Mean-field theory and entanglement in the XYZ model on an open chain of four sites

Each site has a spin ½ with Pauli matrices X, Y, Z, and a string is a product of these. Is the lowest energy of a product of single-site states also a lower bound on the lowest eigenvalue E₀?
  (a) H = 2X₁X₂ + 2X₂X₃ + X₃X₄ + Y₁Y₂ + 2Y₂Y₃ + 2Y₃Y₄ + 4Z₁Z₂ + 4Z₂Z₃ + 4Z₃Z₄
  (b) H = X₁X₂ + X₂X₃ + X₃X₄ + 3Y₁Y₂ − Y₂Y₃ + 3Y₃Y₄ + 2Z₁Z₂ + Z₂Z₃ + 2Z₃Z₄
  (c) H = −X₁X₂ − X₂X₃ − X₃X₄ − 2Y₁Y₂ − 2Y₂Y₃ − 2Y₃Y₄ + 3Z₁Z₂ + 3Z₂Z₃ + 3Z₃Z₄

Bounds are rounded outwards (lower ones down, upper ones up). Percentages come from the rounded numbers as printed.

(a) Such a product, with Bloch vectors (xᵢ, yᵢ, zᵢ), has the energy E = 2x₁x₂ + 2x₂x₃ + x₃x₄ + y₁y₂ + 2y₂y₃ + 2y₃y₄ + 4z₁z₂ + 4z₂z₃ + 4z₃z₄. Each vector has length at most 1, so with one Lagrange multiplier for each site,
  L = 4(x₁² + y₁² + z₁²) + 8(x₂² + y₂² + z₂²) + 8(x₃² + y₃² + z₃²) + 4(x₄² + y₄² + z₄²) ≤ 24,
and completing the squares gives
  2E + L = 4(z₁ + z₂)² + 4(z₂ + z₃)² + 4(z₃ + z₄)² + (2x₁ + x₂)² + (y₃ + 2y₄)² + (1/4)(x₃ + 4x₄)² + (1/4)(4y₁ + y₂)² + (1/7)(7x₂ + 2x₃)² + (201/28)x₃² + (1/7)(2y₂ + 7y₃)² + (201/28)y₂².
So every product of single-site states, and every mixture of them, has E ≥ −12.

Now allow entanglement, and take these blocks side by side (unnormalized, with Z = 1 on ↑):
  |↑↓⟩ − 2|↓↑⟩ on sites 1 and 2, with ⟨X₂⟩ = ⟨Y₂⟩ = 0, ⟨Z₂⟩ = 3/5, ⟨X₁X₂⟩ = ⟨Y₁Y₂⟩ = −4/5, ⟨Z₁Z₂⟩ = −1
  |↑↓⟩ − 2|↓↑⟩ on sites 3 and 4, with ⟨X₃⟩ = ⟨Y₃⟩ = 0, ⟨Z₃⟩ = −3/5, ⟨X₃X₄⟩ = ⟨Y₃Y₄⟩ = −4/5, ⟨Z₃Z₄⟩ = −1
A term's mean is the product of its parts' means in the blocks. This gives ⟨H⟩ = 2·(−4/5) − 4/5 − 4/5 + 2·(−4/5) + 4·(−1) + 4·(3/5)·(−3/5) + 4·(−1) = −14.24. That is 19% deeper than the bound on products. So mean-field theory gives no lower bound, and every ground state is entangled.

On any set of mutually anticommuting strings P, Σ⟨P⟩² ≤ 1, because the operator Σ⟨P⟩P has the mean Σ⟨P⟩² and squares to that same number. These inequalities can be added with weights. The weighted sets
  4 × {X₂X₃, Z₁Z₂}
  2 × {X₁X₂, Z₂Z₃}
  1 × {Y₁Y₂, Z₂Z₃}
  1 × {X₃X₄, Z₂Z₃}
  4 × {Y₂Y₃, Z₃Z₄}
  2 × {Y₃Y₄, Z₂Z₃}
add up to 2⟨X₁X₂⟩² + 4⟨X₂X₃⟩² + ⟨X₃X₄⟩² + ⟨Y₁Y₂⟩² + 4⟨Y₂Y₃⟩² + 2⟨Y₃Y₄⟩² + 4⟨Z₁Z₂⟩² + 6⟨Z₂Z₃⟩² + 4⟨Z₃Z₄⟩² ≤ 14. By Cauchy–Schwarz, with each squared coupling divided by its coefficient in that sum,
  ⟨H⟩² ≤ 14·(4/2 + 4/4 + 1 + 1 + 4/4 + 4/2 + 16/4 + 16/6 + 16/4) = 784/3,
so all states have ⟨H⟩ ≥ −28√3/3 ≥ −16.1659.

Hence −16.1659 ≤ E₀ ≤ −14.24, a gap of 14% of the trial energy's depth below the spectrum's mean (at 0). Numerically (uncertified) E₀ ≈ −15.8454, so the upper bound has 83% of the slack.

(b) Here E = x₁x₂ + x₂x₃ + x₃x₄ + 3y₁y₂ − y₂y₃ + 3y₃y₄ + 2z₁z₂ + z₂z₃ + 2z₃z₄. With
  L = 3(x₁² + y₁² + z₁²) + 4(x₂² + y₂² + z₂²) + 4(x₃² + y₃² + z₃²) + 3(x₄² + y₄² + z₄²) ≤ 14,
we have
  2E + L = 3(y₁ + y₂)² + (y₂ − y₃)² + 3(y₃ + y₄)² + (1/3)(3x₁ + x₂)² + (1/3)(x₃ + 3x₄)² + (1/3)(3z₁ + 2z₂)² + (1/3)(2z₃ + 3z₄)² + (1/24)(8z₂ + 3z₃)² + (55/24)z₃² + (1/33)(11x₂ + 3x₃)² + (112/33)x₃².
So every product of single-site states has E ≥ −7.

Now allow entanglement, and take the state with Z₁Z₂ = Y₁Y₂ = Z₃Z₄ = Y₃Y₄ = −1. Only products of the fixed strings have nonzero means, so ⟨X₁X₂⟩ = ⟨X₃X₄⟩ = −1, ⟨X₂X₃⟩ = ⟨Y₂Y₃⟩ = ⟨Z₂Z₃⟩ = 0. This gives ⟨H⟩ = −1 − 1 + 3·(−1) + 3·(−1) + 2·(−1) + 2·(−1) = −12. That is 71% deeper than the bound on products, so the ground state is entangled.

The weighted sets
  2 × {X₂X₃, Z₁Z₂}
  2 × {X₂X₃, Y₁Y₂}
  1 × {Y₁Y₂, Z₂Z₃}
  1 × {X₁X₂, Y₂Y₃}
  1 × {X₃X₄, Y₂Y₃}
  2 × {Y₂Y₃, Z₃Z₄}
  3 × {Y₃Y₄, Z₂Z₃}
add up to ⟨X₁X₂⟩² + 4⟨X₂X₃⟩² + ⟨X₃X₄⟩² + 3⟨Y₁Y₂⟩² + 4⟨Y₂Y₃⟩² + 3⟨Y₃Y₄⟩² + 2⟨Z₁Z₂⟩² + 4⟨Z₂Z₃⟩² + 2⟨Z₃Z₄⟩² ≤ 12. By Cauchy–Schwarz,
  ⟨H⟩² ≤ 12·(1 + 1/4 + 1 + 9/3 + 1/4 + 9/3 + 4/2 + 1/4 + 4/2) = 153,
so all states have ⟨H⟩ ≥ −3√17 ≥ −12.3694.

Hence −12.3694 ≤ E₀ ≤ −12, a gap of 3.1% of the trial energy's depth below the spectrum's mean (at 0). Numerically E₀ ≈ −12.1719, so the lower bound has 53% of the slack.

(c) Here E = −x₁x₂ − x₂x₃ − x₃x₄ − 2y₁y₂ − 2y₂y₃ − 2y₃y₄ + 3z₁z₂ + 3z₂z₃ + 3z₃z₄. With
  L = 3(x₁² + y₁² + z₁²) + 6(x₂² + y₂² + z₂²) + 6(x₃² + y₃² + z₃²) + 3(x₄² + y₄² + z₄²) ≤ 18,
we have
  2E + L = 3(z₁ + z₂)² + 3(z₂ + z₃)² + 3(z₃ + z₄)² + (1/3)(3x₁ − x₂)² + (1/3)(−x₃ + 3x₄)² + (1/3)(3y₁ − 2y₂)² + (1/3)(−2y₃ + 3y₄)² + (2/21)(7y₂ − 3y₃)² + (80/21)y₃² + (1/51)(17x₂ − 3x₃)² + (280/51)x₃².
So every product of single-site states has E ≥ −9.

Now allow entanglement, and take these blocks side by side:
  |↑↓⟩ + |↓↑⟩ on sites 1 and 2, with ⟨X₂⟩ = ⟨Y₂⟩ = ⟨Z₂⟩ = 0, ⟨X₁X₂⟩ = ⟨Y₁Y₂⟩ = 1, ⟨Z₁Z₂⟩ = −1
  |↑↓⟩ + |↓↑⟩ on sites 3 and 4, with ⟨X₃⟩ = ⟨Y₃⟩ = ⟨Z₃⟩ = 0, ⟨X₃X₄⟩ = ⟨Y₃Y₄⟩ = 1, ⟨Z₃Z₄⟩ = −1
This gives ⟨H⟩ = −1 − 1 − 2 − 2 + 3·(−1) + 3·(−1) = −12. That is 33% deeper than the bound on products, so the ground state is entangled.

The weighted sets
  2 × {X₂X₃, Z₁Z₂}
  1 × {X₁X₂, Z₂Z₃}
  2 × {Y₁Y₂, Z₂Z₃}
  1 × {Y₂Y₃, Z₁Z₂}
  1 × {X₃X₄, Z₂Z₃}
  3 × {Y₂Y₃, Z₃Z₄}
  2 × {Y₃Y₄, Z₂Z₃}
add up to ⟨X₁X₂⟩² + 2⟨X₂X₃⟩² + ⟨X₃X₄⟩² + 2⟨Y₁Y₂⟩² + 4⟨Y₂Y₃⟩² + 2⟨Y₃Y₄⟩² + 3⟨Z₁Z₂⟩² + 6⟨Z₂Z₃⟩² + 3⟨Z₃Z₄⟩² ≤ 12. By Cauchy–Schwarz,
  ⟨H⟩² ≤ 12·(1 + 1/2 + 1 + 4/2 + 4/4 + 4/2 + 9/3 + 9/6 + 9/3) = 180,
so all states have ⟨H⟩ ≥ −6√5 ≥ −13.4165.

Hence −13.4165 ≤ E₀ ≤ −12, a gap of 12% of the trial energy's depth below the spectrum's mean (at 0). Numerically E₀ ≈ −13.1475, so the upper bound has 81% of the slack.